One proton and three neutrons in the 0d3/2 shell with a schematic force: bounds on the lowest T = 1 level

One proton and three neutrons occupy one j = 3/2 orbit, a finite basis of 8 states. In MeV,
H = n₀ + 2 n₂ + 2 n₃,
where n_J counts the pairs of angular momentum J = 0, …, 3 (isospin 1 for even J, 0 for odd). Bound E, the lowest of the three levels with isospin T = 1 and any total spin I.

After allowing for any numerical error, bounds are rounded outwards (lower ones down, upper ones up). Gaps and percentages come from the printed numbers.

⟨H⟩ depends only on the mean n_J ≥ 0, so minimizing it under any conditions that every state obeys bounds E from below. There are 4·3/2 = 6 pairs, so E ≥ 6·0 = 0. Written as a sum over pairs, T² fixes Y = n₀ + n₂ at T(T + 1)/2 + 3·4·2/8 = 4. These sum rules give 4.00, at n₀ = 4 and n₁ = 2.

The square of the rank-k multipole operator (k = 1, …, 3) can't be negative. Recoupled into pairs, it is G_k = 4 + 2 Σ R_k(J) n_J ≥ 0, with R_k(J) = −4(−1)^J{3/2 3/2 J; 3/2 3/2 k} (a 6j symbol). The isovector one (k ≥ 1) is G′_k = 12 + 2 (Σ_(J even) − 3 Σ_(J odd)) R_k(J) n_J ≥ 0. The SO(5) quasi-spin Casimir gives n₀ = [(4 − v)(10 − v)/4 + t(t + 1) − 2]/4 at seniority v and reduced isospin t. State counting allows (v, t) = (2, 1) and (2, 0), with n₀ = 1 and 1/2, so 1/2 ≤ n₀ ≤ 1.

Of these 8 inequalities the minimum violates four. Each step imposes the violated one that raises the bound most.
1. G₁ = 4 − (30 n₀ + 22 n₁ + 6 n₂ − 18 n₃)/15 is −6.93 there. Imposing G₁ ≥ 0 gives E ≥ 8.40, at n₁ = 9/5, n₂ = 4 and n₃ = 1/5. In its place, n₀ ≤ 1 would give 7.00, G′₃ (which was −3.2) would give 5.86 and G₃ (which was −1.6) would give 5.00.
2. Imposing n₀ ≥ 1/2 gives E ≥ 8.50, at n₀ = 1/2, n₁ = 3/2, n₂ = 7/2 and n₃ = 1/2.
Now all 8 hold. The linear program's multipliers give a certificate, in which no term after the first is negative in this sector. Using Σ n_J = 6,
H = 8.5 + 0.75 G₁ + 0.2 (n₀ − 1/2) + 1.2 (Y − 4) ≥ 8.5.
Leaving out one group at a time, the linear program falls to 7.00 without the odd-rank G_k and to 8.40 without seniority, and can spare the G′_k or the even-rank G_k.

Trial states in this sector bound E from above. The best T = 1 vector in 4 determinants (2 ms), with n_J ≈ 0.50, 1.30, 3.50, 0.70, gives E ≤ 8.901. The best vector's excess of 0.401 MeV over 8.50 comes from the certificate's terms (multiplier times value in the unrounded state), led by 0.75·0.533 for G₁ (100%).

For O of the form a†a†a† (T1) or a†a†a (T2), the three-body terms of O†O + OO† ≥ 0 cancel, which leaves 14 matrix conditions on the n_J, of size ≤ 4. Step 2 violates one, namely T1 at rank 7/2 and isospin 1/2. That one implies −83 n₀ − 83 n₁ + 17 n₂ + 131 n₃ ≥ 0, where step 2 has −41, and this cut alone gives 8.85. With all 14, a minimum (uncertified) has n_J ≈ 1.00, 1.07, 3.00, 0.93.
conditions | E ≥ | gap | time
sum rules | 4.00 | 398% | <1 ms
linear program | 8.50 | 33% | <1 ms
+ T1 | 8.866 | 2.8% | 6 ms
+ T2 | 8.866 | 2.8% | 10 ms
Gaps to the upper bound are shares of the 1.232 MeV of binding below 10.133, the mean energy of all T = 1 states. So 8.866 ≤ E ≤ 8.901 MeV, with the lower bound from the T1 row, whose own certificate isn't printed.

With one proton, other numbers of neutrons and the least isospin that each allows, the two lower bounds and the upper one are:
neutrons | levels | linear program | + T1, T2 | E ≤
1 | 2 | 0.00 | 0.00 | 0.01
2 | 4 | 2.87 | 2.87 | 3.01
3 | 3 | 8.50 | 8.86 | 8.91
4 | 1 | 17.25 | 17.25 | 17.26
The second difference E(2) + E(4) − 2E(3) is therefore between 2.30 and 2.55 MeV. So E(3) lies below the mean of its neighbours.